Ground state of 19 particles with the Yukawa repulsion exp(−3r)/r in a 2D harmonic trap

19 identical classical particles move in 2 dimensions, each with the energy U = ρ²/2 at distance ρ from the centre. Each of the 171 pairs adds v = exp(−3r)/r, with r the straight-line distance. Enclose the lowest energy E₀ over all configurations.

Bounds are rounded outwards (lower ones down, upper ones up). Gaps come from the printed bounds.

The tangent in r² at r = 1.27 gives v ≥ 0.059381 − 0.026005r² (rounded outwards). As Σ_pairs r² ≤ 19 Σρ², each particle is left with U − 0.494095ρ² ≥ 0, and E₀ ≥ 10.15. A regular 19-gon at ρ = 1.35 has the distances 0.444, 0.877, 1.285, 1.658, 1.986, 2.26, 2.473, 2.617, 2.691. Unrounded, they give v = 0.593, 0.0822, 0.0165, 0.00417, 0.00130, 0.000502, 0.000243, 0.000149, 0.000116, with U = 0.9113, so E₀ ≤ 30.6.

The best of 600 numerical descents (one mirror line), with its particles grouped by ρ, and with distances and energies from the unrounded positions:
particles | ρ | azimuths φ (°) | nearest r | ΣU | Σv within
1 | 0.001 | 98 | 0.707 | 1×10⁻⁶ | 0
7 | 0.71 to 0.75 | 21 73 124 176 227 278 330 | 0.63 | 1.855 | 1.935
11 | 1.37 to 1.44 | 0 33 65 98 131 163 197 229 262 295 327 | 0.7 to 0.78 | 10.732 | 1.403
Pairs between rows add 1.086 (1 with 2), 0.120 (1 with 3), 2.857 (2 with 3). The total, verified and rounded up, gives E₀ ≤ 19.989.

Let K(x, x′) = Σ_m K_m(ρ, ρ′) cos m(φ − φ′). If each K_m is a positive semidefinite form in a few functions of ρ, then Σ_ij K, with i = j included, is a sum of squares. Subtracting it and sharing the one-body terms among the pairs gives E₀ ≥ 171 min [v − 2K(x, x′) + W(x) + W(x′)] with W = [U − K(x, x)]/18. With functions adapted to the trial configuration above, a semidefinite program picks K at sampled positions, and the minimum is then bounded rigorously on small cells, and far out by the growth of U. Its dual, the relaxed optimum, is a pair distribution that no configuration need have. The table gives its (uncertified) particle count and mean ρ in zones cut midway between the rows above. Gaps are relative to 19a|v′(a)| = 10.3, with a = 0.701 the median nearest distance.
functions for m = 0, 1, … | relaxed optimum | lower bound | gap | seconds
3 2 1 1 | 0.31 at 0.13, 14.93 at 0.78, 3.76 at 1.51 | 14.23 | 56% | 4.1
4 3 2 2 1 1 | 1.22 at 0.05, 10.13 at 0.88, 7.65 at 1.3 | 17.58 | 23% | 4.8
5 4 3 3 3 2 2 1 1 1 | 0.61 at 0.2, 6.92 at 0.66, 11.47 at 1.34 | 19.404 | 5.7% | 5.4
7 6 5 5 4 4 4 3 3 2 2 1 1 1 | 1.2 at 0.12, 6.68 at 0.73, 11.12 at 1.39 | 19.925 | 0.62% | 11
10 8 7 7 7 6 6 5 5 4 4 3 3 3 2 2 2 1 1 1 | 1.01 at 0.01, 6.63 at 0.71, 11.36 at 1.38 | 19.944 | 0.44% | 23

A harmonic costs nothing on a thin ring where its own sum vanishes. On the trial's largest row, the unrounded angles give Σ_ij cos m(φ − φ′) = 2×10⁻⁵, 2×10⁻⁶, 8×10⁻⁶, 0.03, 2×10⁻⁶, 2×10⁻⁷, 0.1, 0.0003, 4×10⁻⁵, 0.002, 120.52, 0.003, 0.0001, 1×10⁻⁵ for m = 1 to 14. Of the best kernel's gap of 0.045 (with shares from unrounded values), 21% is the trial's Σ_ij K, led by m = 0 (14%). Passing from sampled positions to whole cells loses 51%, and the rest is pairs above the minimum.

The number n of particles with ρ < 1.0625 is 8 in the trial and 7.64 in the best kernel's relaxed optimum. Once n is fixed, pairs with two, one or no particles there can have separate minima. For n = 8 a new kernel gives 28 × 0.118092 + 88 × 0.117083 + 55 × 0.11544 ≥ 19.959. One more kernel is made for n = 0 to 7 together and one for n = 9 to 19 together (72 s in all), and each n takes the best bound from any kernel, the earlier ones included:
n | E, at least
0 to 5 | 20.117
6 | 20.047
7 | 19.977
8 | 19.959
9 | 19.995
10 | 20.038
11 to 19 | 20.081
Bounds above 19.989 rule out all but n = 7 and 8 for a ground state. In all, 19.959 ≤ E₀ ≤ 19.989, a gap of 0.29% against the tangent's 96%.